Lowest level of a polyomino of 19 squares with free, repulsive and attractive walls

· A · B · ·
· C D E · ·
· F G H I ·
J K L M N O
· P Q R S ·

In the union of these 19 unit squares, a particle has the energy ∫|∇ψ|² + ∮αψ², so that ∂ψ/∂n + αψ = 0 on the boundary. Here α = −0.5 along the top of B; α = 1 along the right of S; and α = 0 (free, or Neumann) on every other wall. Bound the lowest eigenvalue λ, in the continuum, and decide its sign. Also bound s = ∫ψ² over the wall with α = −0.5, for the normalized ground state.

Bounds are rounded outwards (lower ones down, upper ones up). Gaps and the bounds on s come from the printed numbers.

A constant ψ gives λ ≤ (1×1 − 0.5×1)/19 = 1/38. Along a straight run of squares, the energy per unit probability is at least the lowest level of an interval with the same length and end coefficients.

direction | runs | length | α at the ends | level ≥
along x | A, B | 1 | 0, 0 | 0
along x | CDE | 3 | 0, 0 | 0
along x | FGHI | 4 | 0, 0 | 0
along x | JKLMNO | 6 | 0, 0 | 0
along x | PQRS | 4 | 0, 1 | 0.099
along y | ACFKP | 5 | 0, 0 | 0
along y | BEHMR | 5 | −0.5, 0 | −0.257
along y | DGLQ | 4 | 0, 0 | 0
along y | INS | 3 | 0, 0 | 0
along y | J, O | 1 | 0, 0 | 0

No square's two runs are cheaper than B's, so slicing gives λ ≥ −0.257.

From above, try a piecewise bilinear ψ with these corner values:

 ·  5  5 20 20  ·  ·
 ·  5  5 10 12  ·  ·
 ·  4  5  6  6  4  ·
 3  4  4  4  4  3  3
 3  3  3  3  3  2  3
 ·  3  3  3  2  1  ·

Summed over A to S, ∫|∇ψ|² = (0 + 496 + 4 + 94 + 160 + 4 + 16 + 24 + 28 + 4 + 6 + 6 + 6 + 12 + 4 + 0 + 0 + 4 + 12)/6 = 440/3 and ∫ψ² = (900 + 8896 + 814 + 1564 + 2680 + 652 + 820 + 912 + 664 + 382 + 444 + 444 + 444 + 330 + 274 + 324 + 324 + 274 + 150)/36 = 5323/9. The integral of ψ² is 400 where α = −0.5 and 7/3 where α = 1. So λ ≤ −459/5323 ≤ −0.08622.

Hersch's method gives each shared edge its own number p, and adds p∫ψ² over that edge to the energy on one side and −p∫ψ² on the other, which changes nothing in total. Each square then separates into intervals with these Robin coefficients at their ends (α at walls), and λ is at least the lowest square's level. The table gives each interval's two coefficients and its ground state, with rounded constants and coordinates measured within the square, and adds up the exact levels, each rounded down.

square | x ends: ground state | y ends: ground state | level ≥
A | (0, 0): 1 | (−0.115, 0): cosh(0.346(1−y)) | −0.120
B | (0, 0): 1 | (0.741, −0.5): sinh(0.346y + 0.51) | −0.120
C | (0, −0.322): cosh(0.600x) | (0.13, 0.115): cos(0.490y − 0.26) | −0.360 + 0.240 = −0.120
D | (0.322, −0.559): cosh(0.672x + 0.52) | (0.375, 0): cos(0.577(1−y)) | −0.452 + 0.332 = −0.120
E | (0.559, 0): cos(0.685(1−x)) | (0.653, −0.741): cosh(0.767y + 1.3) | 0.468 − 0.589 = −0.121
F | (0, −0.195): cosh(0.456x) | (0.256, −0.13): cos(0.298y − 0.71) | −0.209 + 0.088 = −0.121
G | (0.195, −0.117): cos(0.232x − 0.70) | (0.327, −0.375): cosh(0.416y + 1.1) | 0.053 − 0.174 = −0.121
H | (0.117, 0.388): cos(0.685x − 0.17) | (0.351, −0.653): cosh(0.767y + 0.49) | 0.468 − 0.589 = −0.121
I | (−0.388, 0): cosh(0.666(1−x)) | (0.365, 0): cos(0.570(1−y)) | −0.444 + 0.324 = −0.120
J | (0, −0.115): cosh(0.346x) | (0, 0): 1 | −0.120
K | (0.115, −0.05): cos(0.241x − 0.45) | (0.117, −0.256): cosh(0.421y + 0.29) | 0.057 − 0.178 = −0.121
L | (0.05, 0.047): cos(0.310x − 0.16) | (0.181, −0.327): cosh(0.464y + 0.41) | 0.096 − 0.216 = −0.120
M | (−0.047, 0.146): cos(0.299x + 0.16) | (0.232, −0.351): cosh(0.457y + 0.56) | 0.089 − 0.209 = −0.120
N | (−0.146, 0.115): cosh(0.220(1−x) + 0.58) | (0.46, −0.365): sinh(0.266y + 0.66) | −0.049 − 0.071 = −0.120
O | (−0.115, 0): cosh(0.346(1−x)) | (0, 0): 1 | −0.120
P | (0, 0.002): cos(0.0447x) | (0, −0.117): cosh(0.349y) | 0.001 − 0.122 = −0.121
Q | (−0.002, 0.077): cos(0.270x + 0.0074) | (0, −0.181): cosh(0.439y) | 0.073 − 0.193 = −0.120
R | (−0.077, 0.234): cos(0.363x + 0.21) | (0, −0.232): cosh(0.501y) | 0.132 − 0.252 = −0.120
S | (−0.234, 1): sin(0.649(1−x) + 0.58) | (0, −0.46): cosh(0.735y) | 0.421 − 0.540 = −0.119

Hence λ ≥ −0.121, set by E, F, G, H, K and P. Subdividing tightens this. Each row below uses the optimal p on its grid for the lower bound, and Rayleigh–Ritz with piecewise biquadratic functions for the upper one. The best trial state's kinetic energy is 0.279. Graded parts grow as 1:3:5:… from both ends.

parts per side | numbers p | functions | lower | upper | gap/kinetic energy | time
1 | 26 | 101 | −0.120 | −0.104 | 5.7% | 20 ms
2 equal | 128 | 353 | −0.1131 | −0.1066 | 2.3% | 30 ms
4 graded | 560 | 1313 | −0.1095 | −0.1076 | 0.68% | 80 ms
8 graded | 2336 | 5057 | −0.10831 | −0.10782 | 0.18% | 0.3 s
16 graded | 9536 | 19841 | −0.10798 | −0.10785 | 0.047% | 1.2 s

The attraction pulls λ below zero, which the bilinear trial state is the first to prove.

If α = −0.5 is changed to β, the old ground state shows that the new level is at most −0.10785 + (β + 0.5)s.

β | lower | upper | hence
−0.75 | −0.41357 | −0.41313 | s ≤ 1.23
−0.55 | −0.15197 | −0.15168 | s ≤ 0.883
−0.45 | −0.07344 | −0.07327 | s ≥ 0.688
−0.25 | −0.001876 | −0.001828 | s ≥ 0.423

The best biquadratic trial state has s = 0.782.